Temple's inequality for a quartic-plus-sextic potential on the half-line

(a) A particle on the half-line x > 0, with ψ(0) = 0, has H = −d²/dx² + V with V = x⁶ + x⁴/4 (ħ²/2m = 1). E₀ is its lowest energy. Enclose E₀ from the mean and variance of H in simple states, with a proved bound on the next level.
(b) As in (a), with V = x⁶ + x⁴.

Bounds are rounded outwards (lower ones down, upper ones up), and energy variances are rounded up. Gaps and percentages come from the rounded numbers as printed.

(a) Writing ψ = xf(x) makes f a radial function in 3 dimensions, with ∇²f = f″ + 2f′/x and weight x².

Let E₁ be the next level. The harmonic potential V₀ = 25x²/4 has levels eₙ = (5/2)(4n + 3). Since
  V − V₀ + 23/4 = x⁶ + x⁴/4 − 25x²/4 + 23/4 = (x² − 3/2)²(x² + 2) + (5/4)(x² − 1)² ≥ 0
min–max gives E₁ ≥ 35/2 − 23/4 = 47/4.

If E₁ ≥ ρ, then (H − E₀)(H − ρ) ≥ 0, so a state of mean energy η < ρ and variance σ² gives Temple's bounds η − σ²/(ρ − η) ≤ E₀ ≤ η. Take ρ = 47/4.

For f = φ = e^(−5x²/4), (H − 15/2)f = (x⁶ + x⁴/4 − 25x²/4)φ. Averaging over the normalized φ², ⟨xⁿ⁺²⟩/⟨xⁿ⟩ = (n + 3)/5, so ⟨x²⟩ = 3/5, ⟨x⁴⟩ = 3/5, ⟨x⁶⟩ = 21/25, ⟨x⁸⟩ = 189/125, ⟨x¹⁰⟩ = 2079/625 and ⟨x¹²⟩ = 27027/3125. Then
  (f, (H − 15/2)f) = ⟨x⁶ + x⁴/4 − 25x²/4⟩ = 21/25 + 3/20 − 15/4 = −69/25
  ‖(H − 15/2)f‖² = ⟨x¹² + x¹⁰/2 − 199x⁸/16 − 25x⁶/8 + 625x⁴/16⟩ = 27027/3125 + 2079/1250 − 37611/2000 − 21/8 + 375/16 = 307971/25000
so η = 15/2 − 69/25 = 237/50 and σ² = 307971/25000 − (69/25)² < 4.71. Thus E₀ ≥ 237/50 − 4.71/(47/4 − 237/50) > 4.06.

So 4.06 ≤ E₀ ≤ 4.74, a gap of 15% of the zero-point energy. Numerically (uncertified) E₀ ≈ 4.527. On the same scale the lower bound misses it by 10%, and the upper by 4.7%. By Eckart's inequality this state has a squared overlap of at least (ρ − η)/(ρ − E₀) ≥ (701/100)/(47/4 − 4.06) ≥ 0.911 with the true one.

(b) The harmonic potential V₀ = 9x² has levels eₙ = 3(4n + 3). Since
  V − V₀ + 8 = x⁶ + x⁴ − 9x² + 8 = x²(x² − 3/2)² + 4(x² − 45/32)² + 23/256 ≥ 0
min–max gives E₁ ≥ 21 − 8 = 13.

Take ρ = 13.

For f = φ = e^(−3x²/2), (H − 9)f = (x⁶ + x⁴ − 9x²)φ. Averaging over the normalized φ², ⟨xⁿ⁺²⟩/⟨xⁿ⟩ = (n + 3)/6, so ⟨x²⟩ = 1/2, ⟨x⁴⟩ = 5/12, ⟨x⁶⟩ = 35/72, ⟨x⁸⟩ = 35/48, ⟨x¹⁰⟩ = 385/288 and ⟨x¹²⟩ = 5005/1728. Then
  (f, (H − 9)f) = ⟨x⁶ + x⁴ − 9x²⟩ = 35/72 + 5/12 − 9/2 = −259/72
  ‖(H − 9)f‖² = ⟨x¹² + 2x¹⁰ − 17x⁸ − 18x⁶ + 81x⁴⟩ = 5005/1728 + 385/144 − 595/48 − 35/4 + 135/4 = 31405/1728
so η = 9 − 259/72 = 389/72 and σ² = 31405/1728 − (259/72)² < 5.24. Thus E₀ ≥ 389/72 − 5.24/(13 − 389/72) > 4.71.

So 4.71 ≤ E₀ ≤ 5.41, a gap of 14% of the zero-point energy. Numerically (uncertified) E₀ ≈ 5.034. On the same scale the lower bound misses it by 6.4%, and the upper by 7.5%. By Eckart's inequality this state has a squared overlap of at least (ρ − η)/(ρ − E₀) ≥ (547/72)/(13 − 4.71) ≥ 0.916 with the true one.